Spectral gap of a quantum graph with 14 vertices and 15 wires

The wires are AB, AC, BE, BG, CF, GL, IN of length 1; AD, FG, FH, HI of length 2; CJ, DI, DK, HM of length 4. The Hamiltonian is −d²/dx², with ψ continuous and outgoing slopes that add up to zero at each vertex, so λ₁ = 0. Bound the gap λ₂. Then enclose the next levels.

Bounds are rounded outwards (lower ones down, upper ones up). Percentages and ratios come from the printed bounds.

Cutting BE, CJ, DK, GL, HM or IN disconnects the graph, so rearrangement compares it only with an interval of the same length 31 (Nicaise): λ₂ ≥ π²/961 ≥ 0.0102.

From above, take ψ linear on each wire, with A = −2, B = −2, C = −1, D = −4, E = −2, F = 0, G = −1, H = 5, I = 3, J = −3, K = −9, L = −1, M = 12, N = 3.

wire | ℓ | ∫ψ′² | ∫ψ | ∫ψ²
AB | 1 | 0 | −2 | 4
AC | 1 | 1 | −3/2 | 7/3
AD | 2 | 2 | −6 | 56/3
BE | 1 | 0 | −2 | 4
BG | 1 | 1 | −3/2 | 7/3
CF | 1 | 1 | −1/2 | 1/3
CJ | 4 | 1 | −8 | 52/3
DI | 4 | 49/4 | −2 | 52/3
DK | 4 | 25/4 | −26 | 532/3
FG | 2 | 1/2 | −1 | 2/3
FH | 2 | 25/2 | 5 | 50/3
GL | 1 | 0 | −1 | 1
HI | 2 | 2 | 8 | 98/3
HM | 4 | 49/4 | 34 | 916/3
IN | 1 | 0 | 3 | 9
all | 31 | 207/4 | −3/2 | 609

With its mean removed, λ₂ ≤ (207/4)/(609 − (−3/2)²/31) = 2139/25169 ≤ 0.08499.

On all such functions, ∫ψ′² − 0.081∫ψ² has the diagonal (2.392, 2.919, 2.088, 0.73, 0.973, 1.865, 2.392, 1.034, 1.561, 0.142, 0.142, 0.973, 0.142, 0.973) and the off-diagonals −1.0135 for ℓ = 1, −0.527 for ℓ = 2 and −0.304 for ℓ = 4. Of its pivots 2.39, 2.49, 1.58, 0.551, 0.515, 1.12, 0.947, 0.635, 0.641, −0.254, 0.110, 0.353, 0.024, 0.071, one is negative, so these functions' gap exceeds 0.081. The rest of a general ψ vanishes at the vertices, adds its energy without a cross term, and costs at least π²/16. By Cauchy–Schwarz, 1/λ₂ ≤ 1/0.081 + 16/π², so λ₂ ≥ 0.07159. Dividing the wires into equal elements, the same two arguments give:

length | nodes | lower | upper | width/upper | time
1 | 30 | 0.07578 | 0.07638 | 0.79% | 2 ms
1/2 | 61 | 0.07586 | 0.07602 | 0.21% | 5 ms
1/4 | 123 | 0.075884 | 0.075922 | 0.050% | 10 ms
1/8 | 247 | 0.0758896 | 0.0758988 | 0.012% | 40 ms

On a wire of length ℓ, a solution of energy k² is fixed by its end values, which allows an exact count. The number of levels below k² is Σ⌊kℓ/π⌋ plus the number of negative Gaussian pivots of the vertex matrix with diagonal Σ cot kℓ and off-diagonals −1/sin kℓ.

Here every kℓ is below π, so only the pivots count.

k | pivots, A to N | count
0.27548 | 8.70, 9.06, 5.76, 1.99, 1.88, 4.11, 3.54, 2.36, 2.41, −0.855, 0.361, 1.13, 0.042, 0.00065 | 1
0.27549 | 8.70, 9.06, 5.76, 1.99, 1.88, 4.11, 3.54, 2.36, 2.41, −0.856, 0.361, 1.13, 0.042, −0.0011 | 2

The count alone gives 0.0758892 ≤ λ₂ ≤ 0.0758948, and its lower bound is 7.4 times the first one. The elements' best lower bound is sharper, so in all 0.0758896 ≤ λ₂ ≤ 0.0758948.

The same count encloses the next levels, here beside Friedlander's lower bound (nπ/62)² and the levels ((n − 1)π/31)² of an interval, which are no bound in general.

n | Friedlander | interval | lower | upper
3 | 0.0231 | 0.0411 | 0.08176 | 0.08177
4 | 0.0410 | 0.0924 | 0.1681 | 0.1682
5 | 0.0641 | 0.164 | 0.1839 | 0.1840
6 | 0.0924 | 0.257 | 0.3973 | 0.3974
7 | 0.125 | 0.370 | 0.5723 | 0.5725
8 | 0.164 | 0.503 | 0.7863 | 0.7865
9 | 0.207 | 0.657 | 0.8373 | 0.8374
10 | 0.256 | 0.832 | 1.075 | 1.076
11 | 0.310 | 1.03 | 1.307 | 1.309
12 | 0.369 | 1.24 | 1.465 | 1.466